Error bounds on the dipole moment μ_z of sydnone

Sydnone, C₂H₂N₂O₂, is the planar ring O–N–NH–CH–C(O), numbered 1 to 5 in that order, with O6 on C5. The ring atoms lie on a circle in the yz plane, with z pointing from its centre to O1 and numbers increasing from +z towards +y, and outside bonds are radial. It has O1–N2 = 1.35, N2–N3 = 1.29, N3–C4 = 1.34, C4–C5 = 1.45, C5–O1 = 1.41, C5–O6 = 1.20, N–H = 1.01 and C–H = 1.09 Å. Ĥ is the Coulomb Hamiltonian of 8 π electrons (36 more are frozen) in 6 orbitals: π₁² π₂² π₃² π₄² of Hartree–Fock (RHF) in cc-pVDZ, and the 2 virtual π combinations closest to the STO-3G space. Its rounded integrals define a finite-basis problem, not the continuum one. Energies are in mEh, with totals counted from E(RHF) = −335.411 Eh. The Fock levels are π₁ −725 (32% on O1), π₂ −573 (38% on N3), π₃ −521 (41% on O6), π₄ −320 (42% on C4), π₅ 133 (35% on N2) and π₆ 311 (52% on C5). Percentages are uncertified weights of orbitals on atoms and, below, of vectors in excitations i → a of the RHF determinant (only the largest are listed).

ψ is the lowest of 105 ¹A′ states (in Cs), and A is the dipole moment μ_z, Σqz over all charges q, about the centre of nuclear charge (in D). Operators are projected on these states. Atomic orbitals are the valence STO-3G functions, projected on the active orbitals and Löwdin-orthogonalized. Enclose ⟨A⟩ in ψ from the means E, a and standard deviations σ, Δ of Ĥ, A in trial states φ: the normalized Møller–Plesset wavefunctions through a given order. A sharp floor under the second level may be used. Bounds are rounded outwards. Widths are taken from the printed bounds; other table entries, intermediate steps and diagnostics use unrounded values.

As an exception, ratios quoted in the text come from the printed numbers. Bounds on sin θ and the margin after ± are rounded up, and the worst-case cos θ down.

The one-electron matrix of A has the rounded eigenvalues −5.19, −2.66, −1.41, −1.15, 4.51, 5.32, and the frozen electrons add −1.88. Filling the unrounded ones from either end with 4 pairs gives A₋ = −22.8 ≤ A ≤ A₊ = 12.7. Shell by shell, RHF gives −1.877 (frozen electrons) − 2×0.782 (π₁) − 2×0.177 (π₂) − 2×1.831 (π₃) + 2×1.125 (π₄) ≈ −5.21. The determinant's Δ² = 2×2.19² (π₂ → π₅) + 2×2.04² (π₄ → π₆) + 2×1.85² (π₄ → π₅) + 2×0.654² (π₃ → π₆) + 2×0.504² (π₂ → π₆) + … ≈ 5.13², and its σ² = 233² is 18% π₄² → π₅², 10% π₂² → π₅² and 10% π₃² → π₆². The second ¹A′ level (72% π₄ → π₅), rounded down, is β = 187. A verified Cholesky factorization of Ĥ − β plus a rank-one term proves that only ψ lies below it (this step needs the whole matrix, and is not timed below).

Write ψ = φ cos θ + χ sin θ, with χ ⊥ φ. Any admixture of levels above β adds to the spread of φ's energy, so (Temple, Eckart) tan θ ≤ σ/(β − E), which for order 1 is 86.55/(187 + 52.9): at worst, sin θ = 0.3394 and cos θ = 0.9406. If B ⪰ 0 has mean b in φ, Cauchy–Schwarz gives ⟨B⟩ ≥ ⟨ψ|B|φ⟩²/b ≥ (b cos θ − Δ sin θ)²/b for a positive bracket (Weinhold). Here a = −5.18 and Δ = 4.573. For B = A + 22.8 the bracket is 17.62×0.9406 − 4.573×0.3394 = 15.02, so ⟨A⟩ ≥ −22.8 + 15.02²/17.62 ≈ −10.0. For B = 12.7 − A the bracket is 17.88×0.9406 − 4.573×0.3394 = 15.27, so ⟨A⟩ ≤ 12.7 − 15.27²/17.88 ≈ −0.3. Without Δ, the bound a ± (A₊ − A₋) sin θ = −5.18 ± 12.1 is 2.5 times as wide.

The same steps for each trial state, with the milliseconds taken to find it, give:
φ | dimension | ms | E | σ | a | Δ | sin θ ≤ | lower | upper
RHF | 1 | <0.1 | 0.0 | 233 | −5.21 | 5.13 | 0.780 | −20.0 | 9.8
order 1 | 45 | <0.1 | −52.9 | 86.5 | −5.18 | 4.57 | 0.340 | −10.0 | −0.3
order 2 | 105 | 0.1 | −60.8 | 38.3 | −5.08 | 4.38 | 0.153 | −6.8 | −3.3
order 3 | 105 | 0.2 | −62.3 | 18.6 | −5.02 | 4.29 | 0.0743 | −5.8 | −4.2
order 4 | 105 | 0.2 | −62.7 | 9.43 | −4.99 | 4.26 | 0.0378 | −5.34 | −4.64
order 6 | 105 | 0.3 | −62.8 | 2.51 | −4.97 | 4.24 | 0.0101 | −5.06 | −4.88
order 8 | 105 | 0.4 | −62.8 | 0.644 | −4.964 | 4.23 | 0.00258 | −4.986 | −4.941

The RHF value, −5.2061, is first excluded by order 6, and order 8 proves that correlation in this space raises ⟨A⟩ by 0.220 to 0.266 D. ⟨A⟩ is negative, as order 1 is the first to prove. The width at order 8 is 19% of 0.243, the distance from RHF's −5.206 to the uncertified true −4.963.

Diagonalization (uncertified) gives E₀ = −62.81 and ⟨A⟩ = −4.9631, and locates the slack. For some of the trial states, the table compares the bound on sin θ that an exact E₀ would allow with the true value, and then shows what the error χ is made of and how much it changes ⟨A⟩:
φ | E − E₀ | Eckart's √((E − E₀)/(β − E₀)) | true sin θ | χ | cosine of χ and (A − a)φ | linear term, sin 2θ ⟨χ, Aφ⟩ | ⟨A⟩ − a
order 1 | 9.9 | 0.20 | 0.13 | 74% doubles | 0.18 | 0.21 | 0.22
order 2 | 2.0 | 0.090 | 0.060 | 58% doubles | 0.22 | 0.12 | 0.12
order 3 | 0.46 | 0.044 | 0.030 | 50% doubles | 0.23 | 0.059 | 0.060
order 4 | 0.12 | 0.022 | 0.015 | 48% doubles | 0.21 | 0.027 | 0.028
order 6 | 0.0083 | 0.0058 | 0.0040 | 50% doubles | 0.15 | 0.0051 | 0.0052

At order 2, the bound on sin θ is 2.5 times the truth: it allows for an error only 250 above E₀, while the root-mean-square excitation is 636. For order 2, (A − a)φ is 93% singles and χ mainly doubles, and taking the two as parallel overstates the linear term 4.5-fold.

With order 8's sin θ ≤ 0.00258, other observables are bounded too:
observable | range | RHF | a | Δ | lower | upper
N3–O6 spin correlation, the scalar product of the π spins on the two atoms | [−0.75, 0.25] | −0.0014 | 0.0071 | 0.201 | 0.0060 | 0.0082
C5–O6 π bond order, ½(u†v + v†u) summed over spin, for their atomic p_x orbitals u and v | [−1, 1] | 0.7339 | 0.7328 | 0.371 | 0.7308 | 0.7348